Free energy of the spin-½ XXZ model on the square lattice with two types of bond at T = 4

The infinite square lattice has sites A and B in each cell (x,y). With a bare letter meaning cell 0, the bonds of type 1 are the translates of A–B, A–B(−1,0) and A–B(0,−1); those of type 2 are the translates of A–B(−1,−1). Each site has Pauli matrices X, Y, Z, and H is the sum of XᵢXⱼ + YᵢYⱼ + (1/2) ZᵢZⱼ over bonds of type 1 and (1/4) XᵢXⱼ + (1/4) YᵢYⱼ + (1/8) ZᵢZⱼ over bonds of type 2. Bound f = −T ln tr e^(−H/T) per site.

Bounds are rounded outwards (lower ones down, upper ones up). Gaps and their scale Δ come from the printed numbers, and Δ is rounded up.

Cover the lattice with copies of a tile of N sites. The product of their Gibbs states gives Nf ≤ −T ln tr e^(−H_tile/T) + ⟨cut bonds⟩ (Gibbs–Bogoliubov). For a lower bound, put bonds related by H's symmetries in one class, and divide each coupling in the tile by the share of its class that the tiles keep. H is then the mean of that tiling's symmetric images, and as f is concave in H, Nf is at least the scaled tile's free energy.

The tile 1 = B, 2 = A(0,1) has these levels, with Sᶻ = ΣZᵢ/2.
Sᶻ = 0: on ↑↓, ↓↑, [−1/2, 2; 2, −1/2] gives −5/2, 3/2
Sᶻ = ±1: 1/2
The trace is e^(5/8) + 2e^(−1/8) + e^(−3/8) ≈ 4.3205, and the cut bonds average zero, so f ≤ −2.9267. It lacks a class of bond, and so gives no lower bound.

The tile 1 = B(−1,0), 2 = A, 3 = B, 4 = A(0,1), repeated by (2,0) and (1,1), has these levels.
Sᶻ = 0: on ↑↑↓↓, ↑↓↑↓, ↑↓↓↑, ↓↑↑↓, ↓↑↓↑, ↓↓↑↑, [3/8, 2, 0, 0, 1/2, 0; 2, −13/8, 2, 2, 0, 1/2; 0, 2, −3/8, 0, 2, 0; 0, 2, 0, −3/8, 2, 0; 1/2, 0, 2, 2, −13/8, 2; 0, 1/2, 0, 0, 2, 3/8] gives −5.676, (−5 − 4√13)/8, −3/8, 0.155, (−5 + 4√13)/8, 3.896
Sᶻ = ±1: on ↑↑↑↓, ↑↑↓↑, ↑↓↑↑, ↓↑↑↑, [3/8, 2, 0, 1/2; 2, −3/8, 2, 0; 0, 2, −3/8, 2; 1/2, 0, 2, 3/8] gives (−10 − √337)/8, (10 − √265)/8, (−10 + √337)/8, (10 + √265)/8
Sᶻ = ±2: 13/8
With them unrounded, the trace is e^(1.42) + 2e^(0.89) + e^(0.61) + 2e^(0.20) + e^(0.09) + … ≈ 20.19, so f ≤ −3.0051. Scaling 1–2, 2–3, 1–4, 3–4 by 2 makes the trace e^(2.84) + 2e^(1.77) + e^(1.21) + 2e^(0.39) + e^(3/16) + … ≈ 40.47, so f ≥ −3.7006.

These are the bounds from the tiles found to keep the most squared coupling, with times that leave out that search.
N | bonds kept | f ≥ | f ≤ | time
2 | 1 of 4 | – | −2.9267 | <0.01 s
4 | 4 of 8 | −3.7006 | −3.0051 | 0.01 s
6 | 7 of 12 | −3.4828 | −3.0766 | 0.02 s
8 | 10 of 16 | −3.4708 | −3.0771 | 0.03 s
10 | 13 of 20 | −3.4098 | −3.1047 | 0.1 s

Now order the sites by y, then x, then letter. Give each a shield, a few earlier sites, and let h be its bonds to earlier sites. By strong subadditivity, f is at least the mean over sites of ⟨h⟩ − T[S(site and shield) − S(shield)]. Each term alone is at least −T ln λmax(R), where R is e^(−h/T) traced over the site.
A has the earlier neighbours B(−1,0), B(0,−1), B(−1,−1), and R has eigenvalues 2.009 (×2), 2.322 (×2), 2.401 (×2), 2.617 (×2). Its shield then grows by B(1,−1), B(2,−1).
B has the earlier neighbour A, and R = 2.160. Its shield then grows by B(1,−1), B(−1,0), B(0,−1), B(2,−1).
So −2 ln(2.617 × 2.160) gives f ≥ −3.47. The Markov entropy decomposition instead minimizes that mean over density matrices that agree wherever their images under H's symmetries overlap, with shields grown to k sites. Its gap to the best tiling's f ≤ −3.1047 is given relative to Δ = 0.464, the most that the best lower bound lets f lie below −T ln 2.
k | unknown averages | f ≥ | gap/Δ | time
1 | 18 | −3.3789 | 59% | 0.1 s
2 | 20 | −3.2782 | 37% | 0.1 s
3 | 33 | −3.2580 | 33% | 0.1 s
4 | 109 | −3.2387 | 29% | 0.2 s
5 | 464 | −3.2365 | 28% | 1 s

These are some uncertified averages in the density matrices that attain those bounds, with a dash where none of them holds the sites.
average | k = 1 | k = 2 | k = 5
⟨XX⟩ on A, B | −0.273 | −0.279 | −0.264
⟨ZZ⟩ on A, B | −0.183 | −0.164 | −0.168
⟨XX⟩ on A, B(−1,0) | −0.364 | −0.291 | −0.263
⟨ZZ⟩ on A, B(−1,0) | −0.164 | −0.164 | −0.167
⟨XX⟩ on A, B(−1,−1) | −0.274 | −0.225 | −0.090
⟨ZZ⟩ on A, B(−1,−1) | −0.060 | −0.064 | −0.038
⟨XX⟩ on B(−1,0), B(0,−1) | 0.503 | 0.156 | 0.065
⟨XX⟩ on B(−1,0), B(−1,−1) | 0.469 | 0.353 | 0.076
⟨XX⟩ on A, B(1,−1) | – | −0.407 | −0.036

For comparison, the high-temperature series −T ln 2 − (441/256)T⁻¹ − (193/256)T⁻² + (43787/32768)T⁻³ is no bound. It is set beside the bounds on f here.
T | k = 4 ≥ | tiles ≤ | series
16 | −11.201 | −11.170 | −11.201
8 | −5.772 | −5.708 | −5.770
4 | −3.239 | −3.104 | −3.229
2 | −2.314 | −2.024 | −2.269
1 | −2.176 | −1.719 | −1.833